The saturation field of a Heisenberg magnet on a wheel with five spokes

Site i has spin sᵢ and spin vector Sᵢ (ħ = 1). When −BΣᵢ Sᵢᶻ is added, the fully polarized state is a ground state exactly when B ≥ B*. Enclose B* for
  (a) H = S₁·S₂ + S₁·S₅ + 2S₁·S₆ + 3S₂·S₃ + S₂·S₆ + S₃·S₄ + S₃·S₆ + 3S₄·S₅ + S₄·S₆ + S₅·S₆, with spin 1/2 on sites 1, 2, 3, 4 and 5; 1 on site 6
  (b) H = S₁·S₂ + S₁·S₅ + S₁·S₆ + S₂·S₃ + S₂·S₆ + S₃·S₄ + S₃·S₆ + S₄·S₅ + S₄·S₆ + S₅·S₆, with all spins 1/2
  (c) H = S₁·S₂ + S₁·S₅ + S₁·S₆ + S₂·S₃ + S₂·S₆ + S₃·S₄ + S₃·S₆ + S₄·S₅ + S₄·S₆ + S₅·S₆, with spin 1/2 on sites 1, 2, 3, 4 and 5; 1 on site 6

Bounds are rounded outwards (lower ones down, upper ones up). Percentages come from the rounded numbers as printed.

(a) Put nᵢ = sᵢ − Sᵢᶻ ≥ 0 and let J be the couplings. Counted from the polarized state, the energy is Σ Jnᵢnⱼ + Σ (B − Σⱼ Jsⱼ)nᵢ plus the transverse exchange. With |A|² = A†A, that exchange is the cross part of W/2, where
  W = (1/4)|4S₁⁺ + S₂⁺ + S₅⁺ + 2S₆⁺|² + (1/4)|3S₂⁺ + 4S₃⁺ + S₄⁺ + S₆⁺|² + (1/12)|−S₂⁺ + 3S₄⁺ + 2S₅⁺ + 3S₆⁺|² + (1/12)|−S₂⁺ + 6S₄⁺ + 5S₅⁺|² + (1/12)|4S₂⁺ + S₅⁺|² + (5/4)|S₅⁺|².
The rest of W is Σ κᵢSᵢ⁻Sᵢ⁺, and Sᵢ⁻Sᵢ⁺ = nᵢ(2sᵢ + 1 − nᵢ) ≤ 2sᵢnᵢ. Both W and Σ Jnᵢnⱼ are nonnegative and can be dropped. So no number of flips lowers the energy once B ≥ Σⱼ Jsⱼ + κᵢsᵢ at every site:
site | Σⱼ Jsⱼ | κᵢ | field
1 | 3 | 4 | 5
2 | 3 | 1/4 + 9/4 + 1/12 + 1/12 + 4/3 = 4 | 5
3 | 3 | 4 | 5
4 | 3 | 1/4 + 3/4 + 3 = 4 | 5
5 | 3 | 1/4 + 1/3 + 25/12 + 1/12 + 5/4 = 4 | 5
6 | 3 | 1 + 1/4 + 3/4 = 2 | 5
So B* ≤ 5.

One magnon, made by Σ uᵢSᵢ⁻, lowers the energy if B < Σ Jsᵢsⱼ(uᵢ − uⱼ)²/Σ sᵢuᵢ². With u = (0, −4, 5, −5, 4, 0),
  B* ≥ [(3/2)·4² + (3/2)·9² + (1/4)·10² + 5²]/[4² + 5²] = 391/82 ≥ 4.7682.

Hence 4.7682 ≤ B* ≤ 5, a gap of 4.9% of the lower bound. Numerically (uncertified) B* ≈ 4.7707, so the upper bound has 99% of the slack.

(b) Now
  W = (1/3)|3S₁⁺ + S₂⁺ + S₅⁺ + S₆⁺|² + (1/3)|S₂⁺ + 3S₃⁺ + S₄⁺ + S₆⁺|² + (1/3)|S₂⁺ + 2S₄⁺ + 2S₅⁺ + S₆⁺|² + (1/2)|2S₂⁺ − S₄⁺ − S₅⁺|² + (5/6)|S₄⁺ − S₅⁺|².
It is enough that B reach these fields:
site | Σⱼ Jsⱼ | κᵢ | field
1 | 3/2 | 3 | 3
2 | 3/2 | 1/3 + 1/3 + 1/3 + 2 = 3 | 3
3 | 3/2 | 3 | 3
4 | 3/2 | 1/3 + 4/3 + 1/2 + 5/6 = 3 | 3
5 | 3/2 | 1/3 + 4/3 + 1/2 + 5/6 = 3 | 3
6 | 5/2 | 1/3 + 1/3 + 1/3 = 1 | 3
So B* ≤ 3.

With u = (−1, −1, −1, −1, −1, 5),
  B* ≥ [(5/4)·6²]/[(5/2)·1² + (1/2)·5²] = 3. The bounds meet, so B* = 3.

(c) Now
  W = (1/3)|3S₁⁺ + S₂⁺ + S₅⁺ + S₆⁺|² + (1/3)|S₂⁺ + 3S₃⁺ + S₄⁺ + S₆⁺|² + (1/3)|S₂⁺ + 2S₄⁺ + 2S₅⁺ + S₆⁺|² + (1/2)|2S₂⁺ − S₄⁺ − S₅⁺|² + (5/6)|S₄⁺ − S₅⁺|².
It is enough that B reach these fields:
site | Σⱼ Jsⱼ | κᵢ | field
1 | 2 | 3 | 7/2
2 | 2 | 1/3 + 1/3 + 1/3 + 2 = 3 | 7/2
3 | 2 | 3 | 7/2
4 | 2 | 1/3 + 4/3 + 1/2 + 5/6 = 3 | 7/2
5 | 2 | 1/3 + 4/3 + 1/2 + 5/6 = 3 | 7/2
6 | 5/2 | 1/3 + 1/3 + 1/3 = 1 | 7/2
So B* ≤ 7/2.

With u = (−2, −2, −2, −2, −2, 5),
  B* ≥ [(5/2)·7²]/[(5/2)·2² + 5²] = 7/2 = 3.5. The bounds meet, so B* = 7/2 = 3.5.